Casimir bounds for spins 1/2 on a polyhedron of 2 triangles, 3 quadrilaterals, 2 pentagons and 2 hexagons

All 13 sites have spin s = 1/2. H = Σ J Sᵢ·Sⱼ over 20 bonds:
J = 1 on the path 1–2–…–13, 1–8, 1–9, 2–5, 3–13, 4–12, 6–8, 7–11, 10–13
Bound E₀, the lowest of its 8192 energies, by splitting H into solvable pieces.

Bounds, including those in the coupled state's steps, are rounded outwards (lower ones down, upper ones up). Gaps, the slack and its shares come from the printed numbers.

If H is a sum of pieces, E₀ is at least the sum of their lowest eigenvalues. S(A) sums the spins on the sites A, so S(A)² = Σ s(s+1) + 2Σ Sᵢ·Sⱼ. Two such spins of sizes a and b, coupled to c (written a ⊗ b → c), have S(A)·S(B) = [c(c+1) − a(a+1) − b(b+1)]/2. Images are under the 4 symmetries generated by (1 6)(2 5)(3 4)(7 9)(10 11)(12 13) and (1 7)(2 11)(3 12)(4 13)(5 10)(6 9).

Minimizing each bond, E₀ ≥ −20×(1/2)×(1/2 + 1) = −15. That would need S₈·S(1,6,7,9) = −4×0.75 = −3, below its minimum −1.5.

A star is a site with some of its neighbours. A linear program shares the couplings among stars:
  0.5 S₈·S(1,6,7,9) ≥ −0.5×(1/2)×(2 + 1) = −0.75
  0.5 S₁·S(2,8,9) ≥ −0.5×(1/2)×(3/2 + 1) = −0.625; likewise S₆·S(5,7,8), S₇·S(6,8,11) and S₉·S(1,8,10)
  0.5 S₂·S(1,3,5) ≥ −0.5×(1/2)×(3/2 + 1) = −0.625; likewise S₅·S(2,4,6), S₁₀·S(9,11,13) and S₁₁·S(7,10,12)
  0.5 S₃·S(2,4,13) ≥ −0.5×(1/2)×(3/2 + 1) = −0.625; likewise S₄·S(3,5,12), S₁₂·S(4,11,13) and S₁₃·S(3,10,12)
Pairs in several pieces get their full J: 2×0.5 = 1 on 1–2, 1–8, 1–9, 2–3, 2–5, 3–4, 3–13 (and pairs equivalent by symmetry). So E₀ ≥ −0.75 − 4×0.625 − 4×0.625 − 4×0.625 = −8.25. No weights do better: ⟨Sᵢ·Sⱼ⟩ = −0.25 on 1–2, 2–3, 3–13, 4–5, 4–12, 5–6, 7–11, 9–10, 10–13, 11–12; −0.375 on 1–8, 6–8, 7–8, 8–9; −0.625 on 1–9, 6–7; −0.75 on 2–5, 3–4, 10–11, 12–13 obeys all such inequalities at this energy. But it makes S(1,8,9)² = 2.25 + 2×(−2×0.375 − 0.625) = −0.5, below its minimum 0.75.

Adding triangles:
  0.5 S₂·S(1,3,5) ≥ −0.5×(1/2)×(3/2 + 1) = −0.625; likewise S₅·S(2,4,6), S₁₀·S(9,11,13) and S₁₁·S(7,10,12)
  0.5 S(1,8,9)² ≥ 0.5×(1/2)×(3/2) = 0.375; likewise S(6,7,8)²
  0.5 S₂·S(1,3) ≥ −0.5×(1/2)×(1 + 1) = −0.5; likewise S₅·S(4,6), S₁₀·S(9,13) and S₁₁·S(7,12)
  0.5 S₃·S(4,13) ≥ −0.5×(1/2)×(1 + 1) = −0.5; likewise S₄·S(3,12), S₁₂·S(4,13) and S₁₃·S(3,12)
Pairs in several pieces get their full J: 2×0.5 = 1 on 1–2, 2–3, 2–5, 3–4, 3–13 (and pairs equivalent by symmetry). Subtract the squares' s(s+1) terms, 3×0.75 = 2.25. So E₀ ≥ −4×0.625 + 2×0.375 − 4×0.5 − 4×0.5 − 2.25 = −8. Bicliques such as S(2,4)·S(3,5) gain nothing.

S(A)², S(B)² and S(A)·S(B) commute, so mixed pieces are solvable too, bonded or not:
  −(1/24) S(1,8)·S(7,10,11) + (1/96) S(1,8)² + (1/24) S(7,10,11)² is least at 1 ⊗ 1/2 → 3/2: −(1/24)×(1/2) + (1/96)×2 + (1/24)×(3/4) = 1/32 [4 images]
  −(1/12) S₂·S(5,6,8,9) + (1/48) S(5,6,8,9)² is least at 1/2 ⊗ 1 → 3/2: −(1/12)×(1/2) + (1/48)×2 = 0 [4 images]
  (1/4) S₈·S(1,6,7,9) + (1/32) S(1,6,7,9)² is least at 1/2 ⊗ 2 → 3/2: (1/4)×(−3/2) + (1/32)×6 = −3/16
  (3/8) S₁·S(2,8,9) + (1/16) S(2,8,9)² is least at 1/2 ⊗ 3/2 → 1: (3/8)×(−5/4) + (1/16)×(15/4) = −15/64 [4 images]
  (1/2) S₂·S(1,3,5) ≥ −(1/2)×(1/2)×(3/2 + 1) = −5/8; likewise S₅·S(2,4,6), S₁₀·S(9,11,13) and S₁₁·S(7,10,12)
  (1/2) S₃·S(2,4,13) ≥ −(1/2)×(1/2)×(3/2 + 1) = −5/8; likewise S₄·S(3,5,12), S₁₂·S(4,11,13) and S₁₃·S(3,10,12)
  (3/32) S(1,8,9)² ≥ (3/32)×(1/2)×(3/2) = 9/128; likewise S(6,7,8)²
  −(1/16) S₁·S₆ ≥ −(1/16)×(1/2)×(1/2) = −1/64; likewise S₇·S₉
  −(1/16) S₁·S₇ ≥ −(1/16)×(1/2)×(1/2) = −1/64; likewise S₆·S₉
Pairs in several pieces get their full J: 1/2 + 3/8 + 1/12 + 1/24 = 1 on 1–2; 1/12 − 1/12 = 0 on 1–5; 1/16 − 1/16 = 0 on 1–6; 1/16 + 2×1/24 − 2×1/24 − 1/16 = 0 on 1–7; 3/8 + 1/4 + 3/16 + 1/8 + 2×1/24 + 1/48 − 1/24 = 1 on 1–8; 2×3/8 + 3/16 + 1/16 = 1 on 1–9; 1/8 − 1/24 − 1/12 = 0 on 1–10; 1/24 − 1/24 = 0 on 1–11; 2×1/2 = 1 on 2–3, 3–4, 3–13; 2×1/2 + 2×1/12 − 2×1/12 = 1 on 2–5; 1/8 + 1/24 − 2×1/24 − 1/12 = 0 on 2–8 (and pairs equivalent by symmetry). Subtract the squares' s(s+1) terms, (113/48)×(3/4) = 113/64. So E₀ ≥ 4×1/32 − 3/16 − 4×15/64 − 4×5/8 − 4×5/8 + 2×9/128 − 2×1/64 − 2×1/64 − 113/64 = −123/16.

Any state's mean energy bounds E₀ from above. A collinear state with 2, 4, 6, 9, 11, 13 down frustrates 1–8, 7–8 and gives −18×0.25 + 2×0.25 = −4. In a coupled state Sᵢ acts as gᵢS(A) (projection theorem), with g = 1 at first. Joining A to B adds the energy K times the product S(A)·S(B), where K = Σ J gᵢgⱼ over the bonds between them:
  Align S(1,7) to 1: g = 1/2.
  Align S(2,4,6) to 3/2: g = 1/3.
  S(2,4,6) with S₅, 3/2 ⊗ 1/2 → 1: product (2 − 3.75 − 0.75)/2 = −1.25, K = 3×1×(1/3) = 1, energy −1.25; g scales by (3.75 − 1.25)/2 = 5/4 and −1/4.
  S(2,4,5,6) with S₁₃, 1 ⊗ 1/2 → 3/2: product (3.75 − 2 − 0.75)/2 = 0.5, K = 0, energy 0; g scales by (2 + 0.5)/3.75 = 2/3 and 1/3.
  S(2,4,5,6,13) with S₃, 3/2 ⊗ 1/2 → 1: product (2 − 3.75 − 0.75)/2 = −1.25, K = 2×1×(5/18) + 1×(1/3) = 8/9, energy −10/9; g scales by (3.75 − 1.25)/2 = 5/4 and −1/4.
  S(1,7) with S₈, 1 ⊗ 1/2 → 1/2: product (0.75 − 2 − 0.75)/2 = −1, K = 2×1×(1/2) = 1, energy −1; g scales by (2 − 1)/0.75 = 4/3 and −1/3.
  S(2…6,13) with S₁₁, 1 ⊗ 1/2 → 3/2: product (3.75 − 2 − 0.75)/2 = 0.5, K = 0, energy 0; g scales by (2 + 0.5)/3.75 = 2/3 and 1/3.
  S(2…6,11,13) with S₁₂, 3/2 ⊗ 1/2 → 1: product (2 − 3.75 − 0.75)/2 = −1.25, K = 1×(25/108) + 1×(1/3) + 1×(5/18) = 91/108, energy −455/432; g scales by (3.75 − 1.25)/2 = 5/4 and −1/4.
  S(2…6,11,12,13) with S₉, 1 ⊗ 1/2 → 3/2: product (3.75 − 2 − 0.75)/2 = 0.5, K = 0, energy 0; g scales by (2 + 0.5)/3.75 = 2/3 and 1/3.
  S(2…6,9,11,12,13) with S₁₀, 3/2 ⊗ 1/2 → 1: product (2 − 3.75 − 0.75)/2 = −1.25, K = 1×(1/3) + 1×(5/18) + 1×(25/108) = 91/108, energy −455/432; g scales by (3.75 − 1.25)/2 = 5/4 and −1/4.
  S(1,7,8) with S(2…6,9…13), 1/2 ⊗ 1 → 1/2: product (0.75 − 0.75 − 2)/2 = −1, K = 2×1×(625/2592)×(2/3) + 1×(5/12)×(2/3) + 1×(25/72)×(2/3) + 1×(−1/3)×(625/2592) + 1×(−1/3)×(5/12) = 1585/2592, energy < −0.61149.
So E₀ ≤ −1.25 − 10/9 − 1 − 2×455/432 − 0.61149 < −6.0790, with S = 1/2.

method | certified E₀ | relative gap to −6.6049
20 bonds | ≥ −15.0000 | 127%
+ 59 stars | ≥ −8.2500 | 25%
+ 2 triangles | ≥ −8.0000 | 21%
+ 3 bicliques | ≥ −8.0000 | 21%
27 pieces as above | ≥ −7.6875 | 16%
best mixed pieces found on pairs, ≤ 6 connected sites, stars or bicliques (0.2 s) | ≥ −7.6572 | 16%
SDP, ⟨O†O⟩ ≥ 0 for O linear in the spins (24 moments, <0.1 s) | ≥ −12.5422 | 90%
SDP, O quadratic (594 moments, 0.7 s) | ≥ −6.8547 | 3.8%
collinear | ≤ −4.0000 | 39%
coupled | ≤ −6.0790 | 8.0%
diagonalization (blocks ≤ 572, 0.2 s) | −6.6050 to −6.6049 | 0

Uncertified ⟨Sᵢ·Sⱼ⟩, averaged over images, in the ground state (coupled state in brackets): −0.365 (−0.306) on 1–2, −0.229 (−0.195) on 1–8, −0.215 (−0.219) on 1–9, −0.366 (−0.367) on 2–3, −0.390 (−0.382) on 2–5, −0.422 (−0.347) on 3–4, −0.355 (−0.353) on 3–13. The last split's slack, −6.6049 + 7.6875 = 1.0826, divides among its pieces by how far their means in that state (from unrounded correlations) exceed their minima:
piece | mean | minimum | share with images
0.5 S₂·S(1,3,5) | −0.561 | −0.625 | 24%
0.375 S₁·S(2,8,9) + 0.0625 S(2,8,9)² | −0.173 | −15/64 | 23%
0.5 S₃·S(2,4,13) | −0.572 | −0.625 | 20%
−(1/12) S₂·S(5,6,8,9) + (1/48) S(5,6,8,9)² | 0.037 | 0 | 14%
−(1/24) S(1,8)·S(7,10,11) + (1/96) S(1,8)² + (1/24) S(7,10,11)² | 0.056 | 1/32 | 9%
−0.0625 S₁·S₆ | 0.007 | −1/64 | 4%
0.25 S₈·S(1,6,7,9) + (1/32) S(1,6,7,9)² | −0.153 | −0.1875 | 3%
(3/32) S(1,8,9)² | 0.085 | 9/128 | 3%
−0.0625 S₁·S₇ | −0.0116 | −1/64 | 1%
Rounding makes the shares total 101%.

Diagonalization finds S = 1/2 for the ground state. It puts other total spins, led by 3/2, above −5.8723, so at least 0.7326 higher.